Charge transfer with four strictly correlated electrons on 8 sites of a kagome lattice

A finite lattice model has four electrons, at most one per site. Along two unit vectors at 60°, the sites are A (1,0), B (2,0), C (2,1), D (0,2), E (1,2), F (2,2), G (3,2), H (2,3):

  A B
     C
  D E F G
       H

The Coulomb pair energy 120/r is rounded to w = 120, 69, 60, 45, 40, 35, 33 at squared distances r² = 1, 3, 4, 7, 9, 12, 13. For 0 ≤ x ≤ 0.8 the mean occupations are ρ = A 0.1 + x, B x, C 0.7, D 0.6, E 0.8 − x, F 0.9 − x, G 0.7, H 0.2. A plan is a mixture of configurations (lists of occupied sites) with these means, and V(x) is the least mean repulsion of any plan.

The pair energies are
    B   C  D   E   F   G   H
A 120  69 69  60  45  35  33
B     120 60  69  60  45  40
C         69 120 120  69  60
D            120  60  40  45
E                120  60  69
F                    120 120
G                        120

Lower bounds. For a potential u on the sites, let c be the least of repulsion minus summed u over the 70 configurations. Averaging over a plan gives V(x) ≥ c + Σ u_i ρ_i(x), a line of slope u_A + u_B − u_E − u_F. Each u below is optimal at the stated x, and a configuration that attains c is in brackets.
1. At x = 0, u = (0, 34, 169, 80, 211, 211, 80, 76) has c = 440 − 502 = −62 (AEFG) and Σuρ = 596.2 − 388x, so V ≥ 534.2 − 388x.
2. At x = 0.8, u = (60, 112, 94, 5, 25, 61, 16, 0) has c = 458 − 282 = 176 (ABCG) and Σuρ = 160.9 + 86x, so V ≥ 336.9 + 86x.
3. Lines 1 and 2 cross at x ≈ 0.42, where u = (0, 49, 142, 27, 91, 129, 46, 42) has c = 432 − 298 = 134 (ACDF) and Σuρ = 345.1 − 171x, so V ≥ 479.1 − 171x.
4. Lines 1 and 3 cross at x ≈ 0.25, where u = (0, 34, 127, 65, 154, 154, 50, 46) has c = 413 − 331 = 82 (ACEG) and Σuρ = 433.9 − 274x, so V ≥ 515.9 − 274x.
5. Lines 2 and 3 cross at x ≈ 0.55, where u = (40, 92, 116, 0, 62, 98, 17, 8) has c = 389 − 211 = 178 (ABEG) and Σuρ = 236.5 − 28x, so V ≥ 414.5 − 28x.
6. Lines 1 and 4 cross at x ≈ 0.16, where u = (0, 34, 144, 65, 171, 171, 50, 46) has c = 534 − 486 = 48 (ACEF) and Σuρ = 474.7 − 308x, so V ≥ 522.7 − 308x.
7. Lines 3 and 4 cross at x ≈ 0.36, where u = (0, 57, 148, 65, 139, 137, 44, 42) has c = 432 − 350 = 82 (ACDF) and Σuρ = 416.3 − 219x, so V ≥ 498.3 − 219x.
8. Lines 3 and 5 cross at x ≈ 0.45, where u = (40, 90, 119, 0, 62, 103, 22, 15) has c = 425 − 255 = 170 (ABFG) and Σuρ = 248 − 35x, so V ≥ 418 − 35x.
9. Lines 2 and 5 cross at x ≈ 0.68, where u = (48, 100, 118, 0, 56, 92, 11, 2) has c = 442 − 268 = 174 (ABCH) and Σuρ = 223.1, so V ≥ 397.1.
10. Lines 1 and 6 cross at x ≈ 0.14, where u = (0, 34, 169, 75, 206, 206, 75, 71) has c = 534 − 581 = −47 (ACEF) and Σuρ = 580.2 − 378x, so V ≥ 533.2 − 378x.
11. Lines 4 and 7 cross at x = 0.32, where u = (0, 57, 150, 65, 150, 150, 46, 42) has c = 432 − 365 = 67 (ACDF) and Σuρ = 439.6 − 243x, so V ≥ 506.6 − 243x.
12. Lines 3 and 8 cross at x ≈ 0.45, where u = (0, 49, 142, 25, 87, 127, 46, 40) has c = 432 − 294 = 138 (ACDF) and Σuρ = 338.5 − 165x, so V ≥ 476.5 − 165x.
13. Lines 5 and 9 cross at x ≈ 0.62, where u = (48, 100, 124, 0, 62, 98, 17, 8) has c = 442 − 280 = 162 (ABCH) and Σuρ = 242.9 − 12x, so V ≥ 404.9 − 12x.
14. Lines 7 and 11 cross at x ≈ 0.35, where u = (0, 57, 148, 65, 148, 146, 44, 42) has c = 432 − 359 = 73 (ACDF) and Σuρ = 431.6 − 237x, so V ≥ 504.6 − 237x.

Upper bounds. At both ends, and wherever the highest line changes, a plan attains it:
x = 0: 0.3 CEFG + 0.2 CDFH + 0.2 DEFG + 0.1 AEFG + 0.1 CDEF + 0.1 CDEG costs 0.3·609 + 0.2·474 + 0.2·520 + 0.1·440 + 0.1·609 + 0.1·478 = 534.2.
Lines 1 and 10, x = 1/10 = 0.1: 0.2 AEFG + 0.2 CDEG + 0.2 CDFH + 0.1 BEFG + 0.1 CDEF + 0.1 CDFG + 0.1 CEFG costs 0.2·440 + 0.2·478 + 0.2·474 + 0.1·474 + 0.1·609 + 0.1·478 + 0.1·609 = 495.4.
Lines 10 and 6, x = 10.5/70 = 0.15: 0.25 CDEG + 0.2 CDFH + 0.15 AEFG + 0.15 BEFG + 0.15 CDFG + 0.1 ACEF costs 0.25·478 + 0.2·474 + 0.15·440 + 0.15·474 + 0.15·478 + 0.1·534 = 476.5.
Lines 6 and 4, x = 6.8/34 = 0.2: 0.2 ACEG + 0.2 CDFG + 0.2 CDFH + 0.1 AEFG + 0.1 BDEF + 0.1 BEFG + 0.1 CDEG costs 0.2·413 + 0.2·478 + 0.2·474 + 0.1·440 + 0.1·489 + 0.1·474 + 0.1·478 = 461.1.
Lines 4 and 11, x = 9.3/31 = 0.3: 0.4 ACEG + 0.2 BDFG + 0.2 CDFH + 0.1 BDEF + 0.1 CDFG costs 0.4·413 + 0.2·385 + 0.2·474 + 0.1·489 + 0.1·478 = 433.7.
Lines 11 and 14, x = 2/6 = 1/3: 0.4 ACEG + 4/15 BDFG + 0.2 CDFH + 1/30 ACDF + 1/30 BCDF + 1/30 BDEF + 1/30 CDEG costs 0.4·413 + (4/15)·385 + 0.2·474 + (1/30)·432 + (1/30)·489 + (1/30)·489 + (1/30)·478 = 425.6.
Lines 14 and 7, x = 6.3/18 = 0.35: 0.35 ACEG + 0.3 BDFG + 0.15 CDFH + 0.05 ACDF + 0.05 ACEH + 0.05 BCDF + 0.05 CDEG costs 0.35·413 + 0.3·385 + 0.15·474 + 0.05·432 + 0.05·411 + 0.05·489 + 0.05·478 = 421.65.
Lines 7 and 3, x = 19.2/48 = 0.4: 0.4 ACEG + 0.3 BDFG + 0.1 ACDF + 0.1 BCDH + 0.1 CDFH costs 0.4·413 + 0.3·385 + 0.1·432 + 0.1·394 + 0.1·474 = 410.7.
Lines 3 and 12, x = 2.6/6 = 13/30: 11/30 ACEG + 0.3 BDFG + 2/15 BCDH + 0.1 ACDF + 1/30 ACDH + 1/30 ACFH + 1/30 CDFG costs (11/30)·413 + 0.3·385 + (2/15)·394 + 0.1·432 + (1/30)·345 + (1/30)·447 + (1/30)·478 = 405.
Lines 12 and 8, x = 58.5/130 = 0.45: 0.35 ACEG + 0.3 BDFG + 0.15 BCDH + 0.1 ACDF + 0.05 ACDG + 0.05 ACFH costs 0.35·413 + 0.3·385 + 0.15·394 + 0.1·432 + 0.05·351 + 0.05·447 = 402.25.
Lines 8 and 5, x = 3.5/7 = 0.5: 0.3 ACEG + 0.2 BCDH + 0.2 BDFG + 0.1 ABFG + 0.1 ACDF + 0.1 ACDG costs 0.3·413 + 0.2·394 + 0.2·385 + 0.1·425 + 0.1·432 + 0.1·351 = 400.5.
Lines 5 and 13, x = 9.6/16 = 0.6: 0.2 ABFG + 0.2 ACDG + 0.2 BCDH + 0.1 ABEG + 0.1 ACDF + 0.1 ACEG + 0.1 BCDG costs 0.2·425 + 0.2·351 + 0.2·394 + 0.1·389 + 0.1·432 + 0.1·413 + 0.1·403 = 397.7.
Lines 13 and 9, x = 7.8/12 = 0.65: 0.25 ACDG + 0.15 ABEG + 0.15 ABFG + 0.15 BCDG + 0.1 ABCH + 0.1 ACDF + 0.1 BCDH costs 0.25·351 + 0.15·389 + 0.15·425 + 0.15·403 + 0.1·442 + 0.1·432 + 0.1·394 = 397.1.
Lines 9 and 2, x = 60.2/86 = 0.7: 0.3 ACDG + 0.2 ABCH + 0.2 BCDG + 0.1 ABDF + 0.1 ABEG + 0.1 ABFG costs 0.3·351 + 0.2·442 + 0.2·403 + 0.1·414 + 0.1·389 + 0.1·425 = 397.1.
x = 0.8: 0.2 ABCG + 0.2 ABCH + 0.2 ABDG + 0.2 ACDG + 0.1 ABDF + 0.1 BCDG costs 0.2·458 + 0.2·442 + 0.2·369 + 0.2·351 + 0.1·414 + 0.1·403 = 405.7.
Mixing neighbouring plans attains it in between, so V is exact throughout. Its greatest sag below its end-to-end chord is 59.67, and relative to that the largest gap was 59% with 2 lines, 24% with 3 or 4, 3.4% with 5 or 6, 2.8% with 7 or 8, 1.0% with 9 or 10, 0.57% with 11 or 12 and 0.13% with 13.

At a kink two potentials are optimal, so their difference stops a combination of counts n from fluctuating:
x | slope | in every optimal plan
0.1 | −388 → −378 | n(ABC) = 1
0.15 | −378 → −308 | 5n(AB) + 3n(D) − 2n(EF) = 1, and also n(ABD) = 1
0.2 | −308 → −274 | n(CEF) = 2
0.3 | −274 → −243 | 27n(BC) + 4n(AD) = 31
1/3 | −243 → −237 | 2n(F) + n(CEG) = 3
0.35 | −237 → −219 | n(EF) = 1
0.4 | −219 → −171 | 5n(G) + 4n(AH) + n(C) − 15n(D) − 20n(E) = −10, and also n(DE) = 1
13/30 | −171 → −165 | 2n(E) + n(DFH) = 2
0.45 | −165 → −35 | 66n(B) + 65n(A) + 2n(C) + n(FG) = 68, and also n(AB) = 1
0.5 | −35 → −28 | 2n(B) − 3n(C) − 5n(FG) − 7n(H) = −8, and also n(ABDE) = 2
0.6 | −28 → −12 | n(ABC) = 2
0.65 | −12 → 0 | n(ABD) = 2
0.7 | 0 → 86 | 43n(AB) + 36n(DG) + 29n(H) + 7n(C) = 122, and also n(CEF) = 1
For any bias b between −165 and −35, V(x) − bx is least at x = 0.45.